Metropolis dynamics of the antiferromagnetic Ising chain in a field

Each site of an infinite chain has a spin + or −. A configuration's weight has a factor 1/4 for each pair of equal neighbours and 3/2 for each + spin. Each site flips at the rate min(1, new weight/old weight). Bound the generator's gap Δ in equilibrium.

All bounds are rounded outwards (lower ones down, upper ones up), and the certificate's g − Σa is rounded down. The percentage width comes from the printed bounds, as does the percentage after “at least”, which is rounded down.

Minus the generator is H = Σhᵢ, where hᵢ flips site i (the dot), and is a projector times the sum g of its two rates:
context | + → − | − → + | g
+·+ | 1 | 3/32 | 35/32
+·− −·+ | 2/3 | 1 | 5/3
−·− | 1/24 | 1 | 25/24

Path coupling gives Δ ≥ κ if a one-site difference between two copies always heals faster, by κ, than it spreads. It spreads to a neighbour at the difference of that neighbour's two flip rates. The worst contexts, one for each net rate:
context | healing rate | spreading rates at offsets −1,1 | net
−+·−− | 5/3 | 5/8, 0 | 25/24
++·++ | 35/32 | 1/3, 1/3 | 41/96
++·+− | 35/32 | 1/3, 5/8 | 13/96
−+·+− | 35/32 | 5/8, 5/8 | −5/32
+−·−+ | 25/24 | 29/32, 29/32 | −37/48
So it fails.

On 2 free sites (in parentheses) between fixed ones, the nonzero blocks of H are
+(++,+−,−+,−−)+: [[192,−96,−96,0], [−9,73,0,−64], [−9,0,73,−64], [0,−96,−96,192]]/96, eigenvalues 0, 73/96, 2, 265/96
+(++,+−,−+,−−)− (and 1 more with this spectrum): [[160,−64,−96,0], [−96,160,0,−64], [−9,0,13,−4], [0,−96,−96,192]]/96, characteristic polynomial x(864x³ − 4725x² + 7515x − 3220), eigenvalues 0, 0.690, 1.83, 2.95
−(++,+−,−+,−−)−: [[32,−16,−16,0], [−24,25,0,−1], [−24,0,25,−1], [0,−24,−24,48]]/24, characteristic polynomial x(24x − 25)(72x² − 315x + 340), eigenvalues 0, 25/24, (105 − √145)/48, (105 + √145)/48

On 3 free sites, the slowest blocks of H are
+(+++,++−,+−+,+−−,−++,−+−,−−+,−−−)+: [[288,−96,−96,0,−96,0,0,0], [−9,169,0,−64,0,−96,0,0], [−9,0,137,−64,0,0,−64,0], [0,−96,−96,256,0,0,0,−64], [−9,0,0,0,169,−96,−64,0], [0,−9,0,0,−9,22,0,−4], [0,0,−96,0,−96,0,256,−64], [0,0,0,−96,0,−96,−96,288]]/96, eigenvalues 0, 0.466, 1.28, 1.72, 2.34, …
−(+++,++−,+−+,+−−,−++,−+−,−−+,−−−)−: [[224,−64,−96,0,−64,0,0,0], [−96,224,0,−64,0,−64,0,0], [−9,0,17,−4,0,0,−4,0], [0,−96,−96,196,0,0,0,−4], [−96,0,0,0,224,−64,−64,0], [0,−96,0,0,−96,196,0,−4], [0,0,−96,0,−96,0,196,−4], [0,0,0,−96,0,−96,−96,288]]/96, eigenvalues 0, 0.522, 1.36, 2.04, 2.19, …

A short certificate, checked exactly, is M = {h₁,h₂} + ΣᵢΣ_P aᵢ(P) g(P) Pᵢ ≥ 0, where h = Σg(P) P, with one projector P for each context:
context | g | a₁, a₂ | g − Σa
+·+ | 35/32 | 0.5, 0.47 | 0.12375
+·− | 5/3 | 0.9, 0.64 | 0.126
−·+ | 5/3 | 0.65, 0.89 | 0.126
−·− | 25/24 | 0.46, 0.46 | 0.121
The anticommutators have total weight 1 at distance 1, as in H², and farther terms commute and have products ≥ 0. So the translates of M add up to at most H² − 0.121H, and Δ ≥ 0.121.

The transfer matrix on +, − is [[3,8], [12,2]]/8. From 32x² − 20x − 45 = 0 its top eigenvalue is (5 + √385)/16, with left vector (1, 0.7759) and right (1, 1.164). Unrounded, these give P(++) = 0.1281, P(+−) = 0.3974, P(−+) = 0.3974, P(−−) = 0.0771.

Upper bounds. A test function Σₓe^(ikx)uₓ gives Δ ≤ f/S, its Dirichlet form over its variance, per site. Below, [w] is 1 where the string w occurs and 0 elsewhere. For u = spin at k = π, f sums probability × rate × |change|² over one direction of each move that contributes: +(−→+)+ 0.3329 × 3/32 × 4; +(−→+)− 0.06457 × 1 × 4; −(−→+) 0.07709 × 1 × 4. S is the Fourier sum of the covariances at all distances, and both come from unrounded values. The best few distinct bounds from each length of string, with k the best multiple of π/2 or π/3 for each u:
u | mean | covariance at distance 0, 1, … | k | S | f | Δ ≤
spin | 0.0510 | 0.997, −0.592, 0.352 | π | 3.91 | 0.691 | 0.177
[++] | 0.128 | 0.112, 0.0148, −0.00879 | 2π/3 | 0.115 | 0.160 | 1.40
[+−] | 0.397 | 0.239, −0.158, 0.0938 | π | 1.02 | 0.302 | 0.297
[+−+] | 0.333 | 0.222, −0.111, 0.100 | π | 0.936 | 0.178 | 0.191
[−+−] | 0.301 | 0.210, −0.0903, 0.100 | π | 0.884 | 0.193 | 0.219
[+−+−] | 0.252 | 0.188, −0.0634, 0.0961, −0.0634 | π | 0.819 | 0.239 | 0.292
Optimizing u on 2, 3, 4, 7, 9 sites (2, 4, 8, 64, 256 parameters, 0.7 s) gives Δ ≤ 0.1767, 0.1740, 0.17355, 0.17340, 0.17339 at k = π.

Lower bounds. Let εₘ be the least nonzero level of m consecutive terms with the worst fixed boundary. Terms more than 1 apart commute, so their products are ≥ 0, and ‖h‖ ≤ 5/3. Squaring the block and adding its translates, as Knabe did, then gives Δ ≥ (mεₘ − 5/3)/(m − 1). Gosset and Mozgunov's weights j(m + 1 − j) on the terms give (75/77)(ε₈ − 1/9) at m = 8. More flexibly, a semidefinite program makes Σᵢⱼhᵢhⱼ/(m − |i − j|) − γΣhᵢ/m + Y⊗1 − 1⊗Y ≥ 0 on the block, where Y acts on the excited states of m − 1 terms, within each class of strings that they connect. Over all translates Y cancels and only distant products are missing, so H² ≥ γH and Δ ≥ γ.
m | largest matrix | εₘ ≥ | that boundary | Knabe | Gosset–Mozgunov | unknowns in Y | γ | seconds
2 | 4 | 0.6901 | +…− | none | none | 4 | 0.137 | 0.02
3 | 8 | 0.4657 | +…+ | none | none | 24 | 0.1646 | 0.03
4 | 16 | 0.3892 | +…− | none | 0.0665 | 112 | 0.1689 | 0.05
5 | 32 | 0.3193 | +…+ | none | 0.0888 | 480 | 0.1711 | 0.2
6 | 64 | 0.2905 | +…− | 0.0152 | 0.116 | 1984 | 0.1723 | 3
7 | 128 | 0.2603 | +…+ | 0.0259 | 0.121 | 8064 | 0.17287 | 106
8 | 256 | 0.2464 | +…+ | 0.0435 | 0.131 | – | not run | 0.1

What mattered at m = 6. Each version of that inequality is limited by a worst block state (uncertified), whose products at distance 0, 1, … add up to about the best γ, in units of its energy. With Y = 0 it has 7, 17, 26, 26, 17, 7% of its energy on successive terms, whereas Y forces equal shares.
version | % of its energy in the leading contexts | products by distance | γ
Y = 0 | +·−: 36, −·+: 36, +·+: 19, −·−: 9 | 1.5025, −1.4571, 0.0086, 0.0009, 0.0001, ≈0 | 0.0549
no products beyond distance 1 | +·−: 30, −·+: 30, +·+: 25, −·−: 15 | 1.429, −1.270 | 0.159
full | +·−: 32, −·+: 32, +·+: 23, −·−: 13 | 1.454, −1.291, 0.008, 0.001, 0.0004, 0.0003 | 0.1723

So 0.17287 ≤ Δ ≤ 0.17339, a width of 0.30% of the upper bound. The level ε₈ exceeds Δ by at least 42%.